# A lower bound for every wave function made of electron pairs in fixed orbitals: two C–H σ bonds and one Ge–C π bond of germene with its C–H4 bond stretched to 1.20 Å

Germene (CH₄Ge, SMILES C=[GeH2]), with its C–H4 bond stretched from 1.08 to 1.20 Å. Bond lengths in Å: C–Ge 1.80; C–H3 1.08. We keep 6 electrons in 6 localized RHF/def2-SVP orbitals, and freeze the other 36. Filled in the mean field: 1 = σ(C–H3), 2 = σ(C–H4), 3 = π(C–Ge). Empty: 4 = π*(C–Ge), 5 = σ*(C–H4), 6 = σ*(C–H3). Only h_pp and the Coulomb and exchange integrals are kept, as no others matter below.

H = Σ h_pq E_pq + ½ Σ (pq|rs) (E_pq E_rs − δ_qr E_ps), where E_pq = a†_p↑ a_q↑ + a†_p↓ a_q↓. It is defined by these rounded integrals, in units of 10 millihartree, with h_pq = h_qp and (pq|rs) = (qp|rs) = (rs|pq). Any others are zero.
h11 = −283, h22 = −270, h33 = −203, h44 = −179, h55 = −200, h66 = −194
(11|11) = 70, (11|22) = 39, (11|33) = 35, (11|44) = 34, (11|55) = 40, (11|66) = 64, (22|22) = 65, (22|33) = 34, (22|44) = 33, (22|55) = 61, (22|66) = 40, (33|33) = 37, (33|44) = 36, (33|55) = 34, (33|66) = 35, (44|44) = 37, (44|55) = 33, (44|66) = 34, (55|55) = 62, (55|66) = 41, (66|66) = 64
(12|12) = 2, (13|13) = 2, (14|14) = 2, (15|15) = 2, (16|16) = 15, (23|23) = 2, (24|24) = 2, (25|25) = 15, (26|26) = 2, (34|34) = 11, (35|35) = 1, (36|36) = 1, (45|45) = 2, (46|46) = 2, (56|56) = 2

Proved bounds are rounded outwards, the gaps between them come from the printed numbers, and a number after “at most” is rounded up. Means, estimates and other approximate numbers below are rounded one at a time, so a list of them can miss its exact total in the last digit, and one that shows as zero may just be small.

Let E be the lowest energy of 6 electrons among states in which each of these orbitals is either empty or doubly occupied (seniority zero). They include perfect pairing, the antisymmetrized geminal power and pair coupled cluster in these orbitals, so a lower bound on E limits the expectation value of H in any of those wave functions.

## Pairs as hard-core bosons

Let b_p = a_p↓ a_p↑ and N_p = b_p†b_p, which is 0 or 1. The b of different orbitals commute, and b_p b_p† = 1 − N_p. On these states
H = Σ_p (2 h_pp + (pp|pp)) N_p + Σ_{p<q} (4 (pp|qq) − 2 K_pq) N_p N_q + Σ_{p<q} K_pq (b_p†b_q + b_q†b_p),
with K_pq = (pq|pq). Count departures from the mean-field state Φ by x_i = 1 − N_i for its filled orbitals and x_a = N_a for its empty ones. Then the first two sums are
D = −920 + 208 x1 + 191 x2 + 101 x3 + 61 x4 + 166 x5 + 196 x6 + 152 x1x2 + 136 x1x3 − 132 x1x4 − 156 x1x5 − 226 x1x6 + 132 x2x3 − 128 x2x4 − 214 x2x5 − 156 x2x6 − 122 x3x4 − 134 x3x5 − 138 x3x6 + 128 x4x5 + 132 x4x6 + 160 x5x6

## A trial state

Moving a pair from i to a raises D by some Δ. If that were the only excitation, it would have the amplitude −t, with t = K/(Δ/2 + √(Δ²/4 + K²)), and would lower the energy by K t. These are the main ones.

| i → a | K | Δ | t | K t |
| --- | --- | --- | --- | --- |
| 1 → 4 | 2 | 137 | 0.015 | 0.03 |
| 1 → 5 | 2 | 218 | 0.009 | 0.02 |
| 1 → 6 | 15 | 178 | 0.084 | 1.26 |
| 2 → 4 | 2 | 124 | 0.016 | 0.03 |
| 2 → 5 | 15 | 143 | 0.104 | 1.56 |
| 2 → 6 | 2 | 231 | 0.009 | 0.02 |
| 3 → 4 | 11 | 40 | 0.257 | 2.83 |
| 3 → 5 | 1 | 133 | 0.008 | 0.01 |
| 3 → 6 | 1 | 159 | 0.006 | 0.01 |

Tuning the amplitudes numerically for the lowest energy gives
ψ = exp(−0.01 b4†b1 − 0.01 b5†b1 − 0.08 b6†b1 − 0.01 b4†b2 − 0.1 b5†b2 − 0.01 b6†b2 − 0.26 b4†b3) Φ.
Summing exactly over its 16 configurations gives ⟨x⟩ ≈ (0.007, 0.010, 0.063, 0.063, 0.010, 0.006). D has the mean −914.85 and the hops −10.82, both rounded up, so E ≤ −925.67.

## A nearly linear bound on D

The squares will need a positive multiple of each x, so first get rid of most of D's products. They are large, but they are nearly those of the square of the total charge. With y_i = −x_i and y_a = x_a, the sum Σ y is zero, so we may subtract (Σ λ_p y_p)(Σ y). That takes λ_p + λ_q from the coefficient of each y_p y_q, and λ_p from that of x_p, as x² = x. If every y_p y_q had the same coefficient, taking each λ to be half of it would remove them all. In general we tune the λ numerically for the best final bound, together with the bounds on the products that remain. That tuning allows the square of any combination of the b, or of the b†, and not only the simpler squares in the next section. Tuning the λ, with general squares and nothing rounded, reaches a lower bound of about −925.75 (computed, not proved). With
λ = (79, 75, 57, 53, 77, 81),
D = −920 + 129 x1 + 116 x2 + 44 x3 + 8 x4 + 89 x5 + 115 x6 − 2 x1x2 − 66 x1x6 − 62 x2x5 − 12 x3x4 − 2 x4x5 − 2 x4x6 + 2 x5x6
Drop the positive products. Bound each negative one by its own x, using x_p (1 − x_q) ≥ 0:
−2 x1x2 ≥ −2 x1, −66 x1x6 ≥ −66 x6, −62 x2x5 ≥ −62 x5, −12 x3x4 ≥ −12 x3, −2 x4x5 ≥ −2 x5, −2 x4x6 ≥ −2 x6
That leaves
D ≥ −920 + 127 x1 + 116 x2 + 32 x3 + 8 x4 + 25 x5 + 47 x6

## Squares that vanish to first order

To first order in its amplitudes, a state like ψ is annihilated by B_i = b_i† + Σ_a t_ia b_a† and by B_a = b_a + Σ_i t_ia b_i. Subtract Σ z_p B_p†B_p from H. That removes the hop between i and a exactly if t_ia = K_ia/(z_i + z_a). The squares of the B also contain z_p x_p + r_p (1 − x_p), where r_p = Σ_q z_q t_pq², which we round up, and the r are what lowers the bound. A hop c between two filled or two empty orbitals becomes a square when |c| (x_p + x_q) is added, so that is taken from the x too. The z should be as large as all this allows. Subtracting μ Σ y trades the filled orbitals' coefficients against the empty ones'. The numerically tuned value μ = −12 leaves room for
z = (111.7, 100.7, 18, 18.2, 34.8, 56.4)
B1 = b1† + (2/129.9) b4† + (2/146.5) b5† + (15/168.1) b6†
B2 = b2† + (2/118.9) b4† + (15/135.5) b5† + (2/157.1) b6†
B3 = b3† + (11/36.2) b4† + (1/52.8) b5† + (1/74.4) b6†
B4 = b4 + (2/129.9) b1 + (2/118.9) b2 + (11/36.2) b3
B5 = b5 + (2/146.5) b1 + (15/135.5) b2 + (1/52.8) b3
B6 = b6 + (15/168.1) b1 + (2/157.1) b2 + (1/74.4) b3

The squares' cross terms also change the hops between two filled or two empty orbitals, to c = K_pq − Σ_s z_s t_ps t_qs. The table below adds up their unrounded sizes for each orbital, and rounds up. The c are about
1.88 for 1–2, 1.84 for 1–3, 1.82 for 2–3, 1.69 for 4–5, 1.75 for 4–6, 1.72 for 5–6

| orbital | coefficient of x, with μ | z | r | sizes of its leftover hops | what is left |
| --- | --- | --- | --- | --- | --- |
| 1 | 115 | 111.7 | 0.46 | 3.72 | 0.04 |
| 2 | 104 | 100.7 | 0.441 | 3.71 | 0.031 |
| 3 | 20 | 18 | 1.704 | 3.67 | 0.034 |
| 4 | 20 | 18.2 | 1.718 | 3.44 | 0.078 |
| 5 | 37 | 34.8 | 1.262 | 3.41 | 0.052 |
| 6 | 59 | 56.4 | 0.909 | 3.47 | 0.039 |

No leftover is negative. Hence E ≥ −920 − 0.46 − 0.441 − 1.704 − 1.718 − 1.262 − 0.909 = −926.494.

The lower bound is at most 0.83 below the upper bound. Evaluating each nonnegative part in ψ shows where that slack lies.

| part | slack |
| --- | --- |
| the squares for the filled orbitals | 0.07 |
| the squares for the empty orbitals | 0.07 |
| the squares for the leftover hops | 0.61 |
| the products that were dropped or bounded | 0.06 |
| the leftover terms in x, and rounding | 0.01 |
| rounding of the total and of the rows above | 0.01 |

## Putting the other hops to work

A hop K between two filled or two empty orbitals was paid for by the plain square of b_p + b_q or its adjoint, which doesn't vanish on ψ. Use the square of B_p + B_q instead. It pays for part of the main hops as well, and should win back up to about K Σ_s (t_ps + t_qs)².

| hop | K | estimated gain |
| --- | --- | --- |
| 1–2 | 2 | 0.05 |
| 1–3 | 2 | 0.23 |
| 2–3 | 2 | 0.24 |
| 4–5 | 2 | 0.24 |
| 4–6 | 2 | 0.23 |
| 5–6 | 2 | 0.05 |

Do this for 1–2, 1–3, 2–3, 4–5, 4–6 and 5–6. So subtract Σ Z_pq B_p†B_q, where the matrix Z has z on its diagonal and these K off it, and is positive definite. The amplitudes must now solve Σ_j Z_ij t_ja + Σ_b t_ib Z_ba = K_ia, and r_p = Σ t_pq Z_qs t_sp. With μ = −12, take
z = (115.1, 104.1, 21.1, 21, 37.7, 59.4)
B1 = b1† + 0.0093 b4† + 0.0104 b5† + 0.0856 b6†
B2 = b2† + 0.0098 b4† + 0.1053 b5† + 0.0097 b6†
B3 = b3† + 0.26 b4† + 0.0041 b5† + 0.0035 b6†
B4 = b4 + 0.0093 b1 + 0.0098 b2 + 0.26 b3
B5 = b5 + 0.0104 b1 + 0.1053 b2 + 0.0041 b3
B6 = b6 + 0.0856 b1 + 0.0097 b2 + 0.0035 b3

The squares' cross terms also change the hops between two filled or two empty orbitals, to c = K_pq − Z_pq − Σ t_ps Z_su t_uq. The table below adds up their unrounded sizes for each orbital, and rounds up. The c are about
−0.11 for 1–2, −0.12 for 1–3, −0.13 for 2–3, −0.20 for 4–5, −0.17 for 4–6, −0.23 for 5–6

| orbital | coefficient of x, with μ | z | r | sizes of its leftover hops | what is left |
| --- | --- | --- | --- | --- | --- |
| 1 | 115 | 115.1 | 0.449 | 0.24 | 0.109 |
| 2 | 104 | 104.1 | 0.435 | 0.25 | 0.085 |
| 3 | 20 | 21.1 | 1.429 | 0.26 | 0.069 |
| 4 | 20 | 21 | 1.467 | 0.38 | 0.087 |
| 5 | 37 | 37.7 | 1.174 | 0.44 | 0.034 |
| 6 | 59 | 59.4 | 0.859 | 0.41 | 0.049 |

No leftover is negative. Rounding the amplitudes leaves hops between filled and empty orbitals whose sizes add up to at most 0.022. Hence E ≥ −920 − 0.449 − 0.435 − 1.429 − 1.467 − 1.174 − 0.859 − 0.022 = −925.835.

The lower bound is at most 0.17 below the upper bound. Evaluating each nonnegative part in ψ shows where that slack lies.

| part | slack |
| --- | --- |
| the squares for the filled orbitals | 0.01 |
| the squares for the empty orbitals | 0.01 |
| the squares for the leftover hops | 0.05 |
| the products that were dropped or bounded | 0.06 |
| the leftover terms in x, and rounding | 0.04 |

## Testing a natural-orbital functional

Piris's functional PNOF7 prescribes the means of x_p x_q and b_p†b_q directly, without a wave function. Pair the orbitals as 1–6, 2–5 and 3–4, and let φ_p = √(⟨x_p⟩(1 − ⟨x_p⟩)). The two orbitals of a pair are excited together, with ⟨b_i†b_a⟩ = −φ_i. Orbitals of different pairs are excited independently, and yet have ⟨b_p†b_q⟩ = −φ_p φ_q. With ⟨x⟩ = 0.01, 0.015 and 0.076 for the pairs, which is near its minimum, and 0 for any other orbital, its energy is about −926.51. That is below the bound, so no paired state has these means, and some part of the proof must be negative for them.

| part | value for PNOF7 |
| --- | --- |
| the squares for the filled orbitals | −0.48 |
| the squares for the empty orbitals | −0.41 |
| the squares for the leftover hops | 0.11 |
| the products that were dropped or bounded | 0.07 |
| the leftover terms in x, and rounding | 0.04 |
| rounding of the total and of the rows above | −0.01 |

## Result

So, rounding outwards, −925.84 ≤ E ≤ −925.67 is proved for this Hamiltonian. The window is 0.17 wide (about 1.7 millihartree), against the 5.67 by which the upper bound lies below the mean-field determinant. Diagonalizing in floating point gives E ≈ −925.69, which isn't part of the proof.

# The same method for two C–H σ bonds and one Ge–C π bond of germene with its C–H4 bond stretched to 1.65 Å

Germene (CH₄Ge, SMILES C=[GeH2]), with its C–H4 bond stretched from 1.08 to 1.65 Å. Bond lengths in Å: C–Ge 1.80; C–H3 1.08. We keep 6 electrons in 6 localized RHF/def2-SVP orbitals, and freeze the other 36. Filled in the mean field: 1 = σ(C–H3), 2 = σ(C–H4), 3 = π(C–Ge). Empty: 4 = π*(C–Ge), 5 = σ*(C–H4), 6 = σ*(C–H3). Only h_pp and the Coulomb and exchange integrals are kept, as no others matter below.

H = Σ h_pq E_pq + ½ Σ (pq|rs) (E_pq E_rs − δ_qr E_ps), where E_pq = a†_p↑ a_q↑ + a†_p↓ a_q↓. It is defined by these rounded integrals, in units of 10 millihartree, with h_pq = h_qp and (pq|rs) = (qp|rs) = (rs|pq). Any others are zero.
h11 = −279, h22 = −227, h33 = −199, h44 = −173, h55 = −201, h66 = −187
(11|11) = 70, (11|22) = 35, (11|33) = 36, (11|44) = 34, (11|55) = 39, (11|66) = 64, (22|22) = 51, (22|33) = 31, (22|44) = 29, (22|55) = 51, (22|66) = 35, (33|33) = 37, (33|44) = 36, (33|55) = 33, (33|66) = 35, (44|44) = 37, (44|55) = 31, (44|66) = 34, (55|55) = 56, (55|66) = 39, (66|66) = 64
(12|12) = 2, (13|13) = 2, (14|14) = 2, (15|15) = 2, (16|16) = 15, (23|23) = 1, (24|24) = 1, (25|25) = 16, (26|26) = 1, (34|34) = 11, (35|35) = 1, (36|36) = 1, (45|45) = 1, (46|46) = 2, (56|56) = 2

Let E be the lowest energy of 6 electrons among states in which each of these orbitals is either empty or doubly occupied (seniority zero).

## Pairs as hard-core bosons

On these states
H = Σ_p (2 h_pp + (pp|pp)) N_p + Σ_{p<q} (4 (pp|qq) − 2 K_pq) N_p N_q + Σ_{p<q} K_pq (b_p†b_q + b_q†b_p),
with K_pq = (pq|pq). Count departures from the mean-field state Φ by x_i = 1 − N_i for its filled orbitals and x_a = N_a for its empty ones. Then the first two sums are
D = −854 + 212 x1 + 145 x2 + 99 x3 + 59 x4 + 108 x5 + 192 x6 + 136 x1x2 + 140 x1x3 − 132 x1x4 − 152 x1x5 − 226 x1x6 + 122 x2x3 − 114 x2x4 − 172 x2x5 − 138 x2x6 − 122 x3x4 − 130 x3x5 − 138 x3x6 + 122 x4x5 + 132 x4x6 + 152 x5x6

## A trial state

| i → a | K | Δ | t | K t |
| --- | --- | --- | --- | --- |
| 1 → 4 | 2 | 139 | 0.014 | 0.03 |
| 1 → 5 | 2 | 168 | 0.012 | 0.02 |
| 1 → 6 | 15 | 178 | 0.084 | 1.26 |
| 2 → 4 | 1 | 90 | 0.011 | 0.01 |
| 2 → 5 | 16 | 81 | 0.1904 | 3.05 |
| 2 → 6 | 1 | 199 | 0.005 | 0.01 |
| 3 → 4 | 11 | 36 | 0.2814 | 3.10 |
| 3 → 5 | 1 | 77 | 0.013 | 0.01 |
| 3 → 6 | 1 | 153 | 0.007 | 0.01 |

Tuning the amplitudes numerically for the lowest energy gives
ψ = exp(−0.01 b4†b1 − 0.01 b5†b1 − 0.08 b6†b1 − 0.01 b4†b2 − 0.19 b5†b2 − 0.28 b4†b3 − 0.01 b5†b3) Φ.
Summing exactly over its 16 configurations gives ⟨x⟩ ≈ (0.007, 0.035, 0.073, 0.073, 0.035, 0.006). D has the mean −847.38 and the hops −14.03, both rounded up, so E ≤ −861.41.

## A nearly linear bound on D

With y_i = −x_i and y_a = x_a, the sum Σ y is zero, so we may subtract (Σ λ_p y_p)(Σ y). Tuning the λ, with general squares and nothing rounded, reaches a lower bound of about −861.49 (computed, not proved). With
λ = (81, 63, 59, 51, 71, 81),
D = −854 + 131 x1 + 82 x2 + 40 x3 + 8 x4 + 37 x5 + 111 x6 − 8 x1x2 − 64 x1x6 − 38 x2x5 + 6 x2x6 − 12 x3x4 + 2 x3x6
Keep each positive product k_ia x_i x_a whose filled and empty orbitals are joined by a hop, and drop the other positive products. Bound each negative one by its own x, using x_p (1 − x_q) ≥ 0:
−8 x1x2 ≥ −8 x1, −64 x1x6 ≥ −64 x6, −38 x2x5 ≥ −38 x2, −12 x3x4 ≥ −12 x3
That leaves
D ≥ −854 + 123 x1 + 44 x2 + 28 x3 + 8 x4 + 37 x5 + 47 x6 + 6 x2x6 + 2 x3x6

## Squares that vanish to first order

Subtract Σ z_p B_p†B_p from H. Subtract the square of b_i†b_a + t_ia too, with the weight k_ia, which uses up a kept product and costs k_ia t_ia². That removes the hop between i and a exactly if t_ia = K_ia/(z_i + z_a + k_ia). The numerically tuned value μ = −10 leaves room for
z = (109.7, 33.2, 17.1, 17.2, 45.8, 54.3)
B1 = b1† + (2/126.9) b4† + (2/155.5) b5† + (15/164) b6†
B2 = b2† + (1/50.4) b4† + (16/79) b5† + (1/93.5) b6†
B3 = b3† + (11/34.3) b4† + (1/62.9) b5† + (1/73.4) b6†
B4 = b4 + (2/126.9) b1 + (1/50.4) b2 + (11/34.3) b3
B5 = b5 + (2/155.5) b1 + (16/79) b2 + (1/62.9) b3
B6 = b6 + (15/164) b1 + (1/93.5) b2 + (1/73.4) b3

The squares' cross terms also change the hops between two filled or two empty orbitals, to c = K_pq − Σ_s z_s t_ps t_qs. The table below adds up their unrounded sizes for each orbital, and rounds up. The c are about
1.82 for 1–2, 1.84 for 1–3, 0.74 for 2–3, 0.76 for 4–5, 1.76 for 4–6, 1.80 for 5–6

| orbital | coefficient of x, with μ | z | r | sizes of its leftover hops | what is left |
| --- | --- | --- | --- | --- | --- |
| 1 | 113 | 109.7 | 0.467 | 3.66 | 0.107 |
| 2 | 34 | 33.2 | 1.892 | 2.56 | 0.132 |
| 3 | 18 | 17.1 | 1.791 | 2.58 | 0.111 |
| 4 | 18 | 17.2 | 1.8 | 2.52 | 0.08 |
| 5 | 47 | 45.8 | 1.385 | 2.56 | 0.025 |
| 6 | 57 | 54.3 | 0.925 | 3.56 | 0.065 |

No leftover is negative. The terms k t² add up to at most 0.002. Hence E ≥ −854 − 0.467 − 1.892 − 1.791 − 1.8 − 1.385 − 0.925 − 0.002 = −862.262.

The lower bound is at most 0.86 below the upper bound.

| part | slack |
| --- | --- |
| the squares for the filled orbitals | 0.06 |
| the squares for the empty orbitals | 0.06 |
| the squares for the leftover hops | 0.63 |
| the squares of the b_i†b_a + t | 0.00 |
| the products that were dropped or bounded | 0.06 |
| the leftover terms in x, and rounding | 0.03 |
| rounding of the total and of the rows above | 0.02 |

## Putting the other hops to work

A hop K between two filled or two empty orbitals was paid for by the plain square of b_p + b_q or its adjoint, which doesn't vanish on ψ. Use the square of B_p + B_q instead.

| hop | K | estimated gain |
| --- | --- | --- |
| 1–2 | 2 | 0.12 |
| 1–3 | 2 | 0.25 |
| 2–3 | 1 | 0.16 |
| 4–5 | 1 | 0.16 |
| 4–6 | 2 | 0.25 |
| 5–6 | 2 | 0.11 |

Do this for 1–2, 1–3, 2–3, 4–5, 4–6 and 5–6. So subtract Σ Z_pq B_p†B_q, where the matrix Z has z on its diagonal and these K off it, and is positive definite. The amplitudes must now solve Σ_j Z_ij t_ja + Σ_b t_ib Z_ba + k_ia t_ia = K_ia, and r_p = Σ t_pq Z_qs t_sp. With μ = −10, take
z = (113.1, 35.4, 19.2, 19.2, 47.9, 57.5)
B1 = b1† + 0.0093 b4† + 0.0088 b5† + 0.0876 b6†
B2 = b2† + 0.0091 b4† + 0.1916 b5† + 0.0043 b6†
B3 = b3† + 0.2854 b4† + 0.0074 b5† + 0.003 b6†
B4 = b4 + 0.0093 b1 + 0.0091 b2 + 0.2854 b3
B5 = b5 + 0.0088 b1 + 0.1916 b2 + 0.0074 b3
B6 = b6 + 0.0876 b1 + 0.0043 b2 + 0.003 b3

The squares' cross terms also change the hops between two filled or two empty orbitals, to c = K_pq − Z_pq − Σ t_ps Z_su t_uq. The table below adds up their unrounded sizes for each orbital, and rounds up. The c are about
−0.14 for 1–2, −0.12 for 1–3, −0.18 for 2–3, −0.18 for 4–5, −0.16 for 4–6, −0.15 for 5–6

| orbital | coefficient of x, with μ | z | r | sizes of its leftover hops | what is left |
| --- | --- | --- | --- | --- | --- |
| 1 | 113 | 113.1 | 0.454 | 0.27 | 0.084 |
| 2 | 34 | 35.4 | 1.769 | 0.32 | 0.049 |
| 3 | 18 | 19.2 | 1.575 | 0.31 | 0.065 |
| 4 | 18 | 19.2 | 1.593 | 0.34 | 0.053 |
| 5 | 47 | 47.9 | 1.32 | 0.33 | 0.09 |
| 6 | 57 | 57.5 | 0.872 | 0.32 | 0.052 |

No leftover is negative. Rounding the amplitudes leaves hops between filled and empty orbitals whose sizes add up to at most 0.023. The terms k t² add up to at most 0.001. Hence E ≥ −854 − 0.454 − 1.769 − 1.575 − 1.593 − 1.32 − 0.872 − 0.023 − 0.001 = −861.607.

The lower bound is at most 0.20 below the upper bound.

| part | slack |
| --- | --- |
| the squares for the filled orbitals | 0.01 |
| the squares for the empty orbitals | 0.01 |
| the squares for the leftover hops | 0.07 |
| the squares of the b_i†b_a + t | 0.00 |
| the products that were dropped or bounded | 0.06 |
| the leftover terms in x, and rounding | 0.04 |
| rounding of the total and of the rows above | 0.01 |

## Testing a natural-orbital functional

Piris's functional PNOF7 prescribes the means of x_p x_q and b_p†b_q directly, without a wave function. Pair the orbitals as 1–6, 2–5 and 3–4, and let φ_p = √(⟨x_p⟩(1 − ⟨x_p⟩)). With ⟨x⟩ = 0.01, 0.042 and 0.089 for the pairs, which is near its minimum, and 0 for any other orbital, its energy is about −862.41. That is below the bound, so no paired state has these means, and some part of the proof must be negative for them.

| part | value for PNOF7 |
| --- | --- |
| the squares for the filled orbitals | −0.57 |
| the squares for the empty orbitals | −0.52 |
| the squares for the leftover hops | 0.16 |
| the squares of the b_i†b_a + t | 0.00 |
| the products that were dropped or bounded | 0.08 |
| the leftover terms in x, and rounding | 0.05 |

## Result

So, rounding outwards, −861.61 ≤ E ≤ −861.41 is proved for this Hamiltonian. The window is 0.20 wide (about 2.0 millihartree), against the 7.41 by which the upper bound lies below the mean-field determinant. Diagonalizing in floating point gives E ≈ −861.43, which isn't part of the proof.

# The same method for two C–H σ bonds and one Ge–C π bond of germene with its C–H4 bond stretched to 2.25 Å

Germene (CH₄Ge, SMILES C=[GeH2]), with its C–H4 bond stretched from 1.08 to 2.25 Å. Bond lengths in Å: C–Ge 1.80; C–H3 1.08. We keep 6 electrons in 6 localized RHF/def2-SVP orbitals, and freeze the other 36. Filled in the mean field: 1 = σ(C–H3), 2 = σ(C–H4), 3 = π(C–Ge). Empty: 4 = π*(C–Ge), 5 = σ*(C–H4), 6 = σ*(C–H3). Only h_pp and the Coulomb and exchange integrals are kept, as no others matter below.

H = Σ h_pq E_pq + ½ Σ (pq|rs) (E_pq E_rs − δ_qr E_ps), where E_pq = a†_p↑ a_q↑ + a†_p↓ a_q↓. It is defined by these rounded integrals, in units of 10 millihartree, with h_pq = h_qp and (pq|rs) = (qp|rs) = (rs|pq). Any others are zero.
h11 = −273, h22 = −191, h33 = −197, h44 = −166, h55 = −195, h66 = −181
(11|11) = 70, (11|22) = 31, (11|33) = 37, (11|44) = 34, (11|55) = 38, (11|66) = 64, (22|22) = 41, (22|33) = 28, (22|44) = 25, (22|55) = 43, (22|66) = 30, (33|33) = 39, (33|44) = 36, (33|55) = 32, (33|66) = 36, (44|44) = 36, (44|55) = 30, (44|66) = 33, (55|55) = 49, (55|66) = 37, (66|66) = 64
(12|12) = 2, (13|13) = 2, (14|14) = 2, (15|15) = 3, (16|16) = 15, (23|23) = 1, (24|24) = 1, (25|25) = 16, (26|26) = 1, (34|34) = 11, (35|35) = 1, (36|36) = 1, (45|45) = 1, (46|46) = 2, (56|56) = 2

Let E be the lowest energy of 6 electrons among states in which each of these orbitals is either empty or doubly occupied (seniority zero).

## Pairs as hard-core bosons

On these states
H = Σ_p (2 h_pp + (pp|pp)) N_p + Σ_{p<q} (4 (pp|qq) − 2 K_pq) N_p N_q + Σ_{p<q} K_pq (b_p†b_q + b_q†b_p),
with K_pq = (pq|pq). Count departures from the mean-field state Φ by x_i = 1 − N_i for its filled orbitals and x_a = N_a for its empty ones. Then the first two sums are
D = −798 + 212 x1 + 111 x2 + 101 x3 + 56 x4 + 71 x5 + 188 x6 + 120 x1x2 + 144 x1x3 − 132 x1x4 − 146 x1x5 − 226 x1x6 + 110 x2x3 − 98 x2x4 − 140 x2x5 − 118 x2x6 − 122 x3x4 − 126 x3x5 − 142 x3x6 + 118 x4x5 + 128 x4x6 + 144 x5x6

## A trial state

| i → a | K | Δ | t | K t |
| --- | --- | --- | --- | --- |
| 1 → 4 | 2 | 136 | 0.015 | 0.03 |
| 1 → 5 | 3 | 137 | 0.022 | 0.07 |
| 1 → 6 | 15 | 174 | 0.0856 | 1.28 |
| 2 → 4 | 1 | 69 | 0.014 | 0.01 |
| 2 → 5 | 16 | 42 | 0.3375 | 5.40 |
| 2 → 6 | 1 | 181 | 0.006 | 0.01 |
| 3 → 4 | 11 | 35 | 0.288 | 3.17 |
| 3 → 5 | 1 | 46 | 0.022 | 0.02 |
| 3 → 6 | 1 | 147 | 0.007 | 0.01 |

Tuning the amplitudes numerically for the lowest energy gives
ψ = exp(−0.01 b4†b1 − 0.02 b5†b1 − 0.09 b6†b1 − 0.01 b4†b2 − 0.33 b5†b2 − 0.28 b4†b3 − 0.01 b5†b3) Φ.
Summing exactly over its 16 configurations gives ⟨x⟩ ≈ (0.008, 0.098, 0.073, 0.073, 0.099, 0.008). D has the mean −789.836 and the hops −18.024, both rounded up, so E ≤ −807.86.

## A nearly linear bound on D

With y_i = −x_i and y_a = x_a, the sum Σ y is zero, so we may subtract (Σ λ_p y_p)(Σ y). Tuning the λ, with general squares and nothing rounded, reaches a lower bound of about −807.97 (computed, not proved). With
λ = (77, 43, 67, 55, 63, 75),
D = −798 + 135 x1 + 68 x2 + 34 x3 + x4 + 8 x5 + 113 x6 − 6 x1x5 − 74 x1x6 − 34 x2x5 + 4 x3x5 − 2 x4x6 + 6 x5x6
Keep each positive product k_ia x_i x_a whose filled and empty orbitals are joined by a hop, and drop the other positive products. Bound each negative one by its own x, using x_p (1 − x_q) ≥ 0:
−6 x1x5 ≥ −6 x1, −74 x1x6 ≥ −74 x6, −34 x2x5 ≥ −34 x2, −2 x4x6 ≥ −2 x6
That leaves
D ≥ −798 + 129 x1 + 34 x2 + 34 x3 + x4 + 8 x5 + 37 x6 + 4 x3x5

## Squares that vanish to first order

Subtract Σ z_p B_p†B_p from H. Subtract the square of b_i†b_a + t_ia too, with the weight k_ia, which uses up a kept product and costs k_ia t_ia². That removes the hop between i and a exactly if t_ia = K_ia/(z_i + z_a + k_ia). The numerically tuned value μ = −16 leaves room for
z = (109.8, 18.9, 17.2, 16.4, 24.3, 50.5)
B1 = b1† + (2/126.2) b4† + (3/134.1) b5† + (15/160.3) b6†
B2 = b2† + (1/35.3) b4† + (16/43.2) b5† + (1/69.4) b6†
B3 = b3† + (11/33.6) b4† + (1/45.5) b5† + (1/67.7) b6†
B4 = b4 + (2/126.2) b1 + (1/35.3) b2 + (11/33.6) b3
B5 = b5 + (3/134.1) b1 + (16/43.2) b2 + (1/45.5) b3
B6 = b6 + (15/160.3) b1 + (1/69.4) b2 + (1/67.7) b3

The squares' cross terms also change the hops between two filled or two empty orbitals, to c = K_pq − Σ_s z_s t_ps t_qs. The table below adds up their unrounded sizes for each orbital, and rounds up. The c are about
1.72 for 1–2, 1.83 for 1–3, 0.64 for 2–3, 0.64 for 4–5, 1.75 for 4–6, 1.66 for 5–6

| orbital | coefficient of x, with μ | z | r | sizes of its leftover hops | what is left |
| --- | --- | --- | --- | --- | --- |
| 1 | 113 | 109.8 | 0.459 | 3.56 | 0.099 |
| 2 | 18 | 18.9 | 3.357 | 2.37 | 0.087 |
| 3 | 18 | 17.2 | 1.781 | 2.48 | 0.101 |
| 4 | 17 | 16.4 | 1.887 | 2.39 | 0.097 |
| 5 | 24 | 24.3 | 2.656 | 2.31 | 0.046 |
| 6 | 53 | 50.5 | 0.97 | 3.41 | 0.06 |

No leftover is negative. The terms k t² add up to at most 0.002. Hence E ≥ −798 − 0.459 − 3.357 − 1.781 − 1.887 − 2.656 − 0.97 − 0.002 = −809.112.

The lower bound is at most 1.26 below the upper bound.

| part | slack |
| --- | --- |
| the squares for the filled orbitals | 0.09 |
| the squares for the empty orbitals | 0.11 |
| the squares for the leftover hops | 0.92 |
| the squares of the b_i†b_a + t | 0.03 |
| the products that were dropped or bounded | 0.07 |
| the leftover terms in x, and rounding | 0.03 |
| rounding of the total and of the rows above | 0.01 |

## Putting the other hops to work

A hop K between two filled or two empty orbitals was paid for by the plain square of b_p + b_q or its adjoint, which doesn't vanish on ψ. Use the square of B_p + B_q instead.

| hop | K | estimated gain |
| --- | --- | --- |
| 1–2 | 2 | 0.34 |
| 1–3 | 2 | 0.26 |
| 2–3 | 1 | 0.28 |
| 4–5 | 1 | 0.28 |
| 4–6 | 2 | 0.26 |
| 5–6 | 2 | 0.33 |

Do this for 1–2, 1–3, 2–3, 4–5, 4–6 and 5–6. So subtract Σ Z_pq B_p†B_q, where the matrix Z has z on its diagonal and these K off it, and is positive definite. The amplitudes must now solve Σ_j Z_ij t_ja + Σ_b t_ib Z_ba + k_ia t_ia = K_ia, and r_p = Σ t_pq Z_qs t_sp. With μ = −16, take
z = (113, 20.6, 19.2, 18.2, 25.9, 53.4)
B1 = b1† + 0.0092 b4† + 0.0152 b5† + 0.0898 b6†
B2 = b2† + 0.0088 b4† + 0.343 b5† + 0.0015 b6†
B3 = b3† + 0.2931 b4† + 0.0067 b5† + 0.003 b6†
B4 = b4 + 0.0092 b1 + 0.0088 b2 + 0.2931 b3
B5 = b5 + 0.0152 b1 + 0.343 b2 + 0.0067 b3
B6 = b6 + 0.0898 b1 + 0.0015 b2 + 0.003 b3

The squares' cross terms also change the hops between two filled or two empty orbitals, to c = K_pq − Z_pq − Σ t_ps Z_su t_uq. The table below adds up their unrounded sizes for each orbital, and rounds up. The c are about
−0.21 for 1–2, −0.12 for 1–3, −0.21 for 2–3, −0.23 for 4–5, −0.17 for 4–6, −0.23 for 5–6

| orbital | coefficient of x, with μ | z | r | sizes of its leftover hops | what is left |
| --- | --- | --- | --- | --- | --- |
| 1 | 113 | 113 | 0.448 | 0.34 | 0.108 |
| 2 | 18 | 20.6 | 3.057 | 0.43 | 0.027 |
| 3 | 18 | 19.2 | 1.573 | 0.34 | 0.033 |
| 4 | 17 | 18.2 | 1.677 | 0.4 | 0.077 |
| 5 | 24 | 25.9 | 2.477 | 0.47 | 0.107 |
| 6 | 53 | 53.4 | 0.914 | 0.4 | 0.114 |

No leftover is negative. Rounding the amplitudes leaves hops between filled and empty orbitals whose sizes add up to at most 0.017. The terms k t² add up to at most 0.001. Hence E ≥ −798 − 0.448 − 3.057 − 1.573 − 1.677 − 2.477 − 0.914 − 0.017 − 0.001 = −808.164.

The lower bound is at most 0.31 below the upper bound.

| part | slack |
| --- | --- |
| the squares for the filled orbitals | 0.01 |
| the squares for the empty orbitals | 0.01 |
| the squares for the leftover hops | 0.14 |
| the squares of the b_i†b_a + t | 0.03 |
| the products that were dropped or bounded | 0.07 |
| the leftover terms in x, and rounding | 0.05 |

## Testing a natural-orbital functional

Piris's functional PNOF7 prescribes the means of x_p x_q and b_p†b_q directly, without a wave function. Pair the orbitals as 1–6, 2–5 and 3–4, and let φ_p = √(⟨x_p⟩(1 − ⟨x_p⟩)). With ⟨x⟩ = 0.012, 0.12 and 0.098 for the pairs, which is near its minimum, and 0 for any other orbital, its energy is about −809.40. That is below the bound, so no paired state has these means, and some part of the proof must be negative for them.

| part | value for PNOF7 |
| --- | --- |
| the squares for the filled orbitals | −0.92 |
| the squares for the empty orbitals | −0.82 |
| the squares for the leftover hops | 0.32 |
| the squares of the b_i†b_a + t | 0.04 |
| the products that were dropped or bounded | 0.09 |
| the leftover terms in x, and rounding | 0.05 |

## Result

So, rounding outwards, −808.17 ≤ E ≤ −807.86 is proved for this Hamiltonian. The window is 0.31 wide (about 3.1 millihartree), against the 9.86 by which the upper bound lies below the mean-field determinant. Diagonalizing in floating point gives E ≈ −807.87, which isn't part of the proof.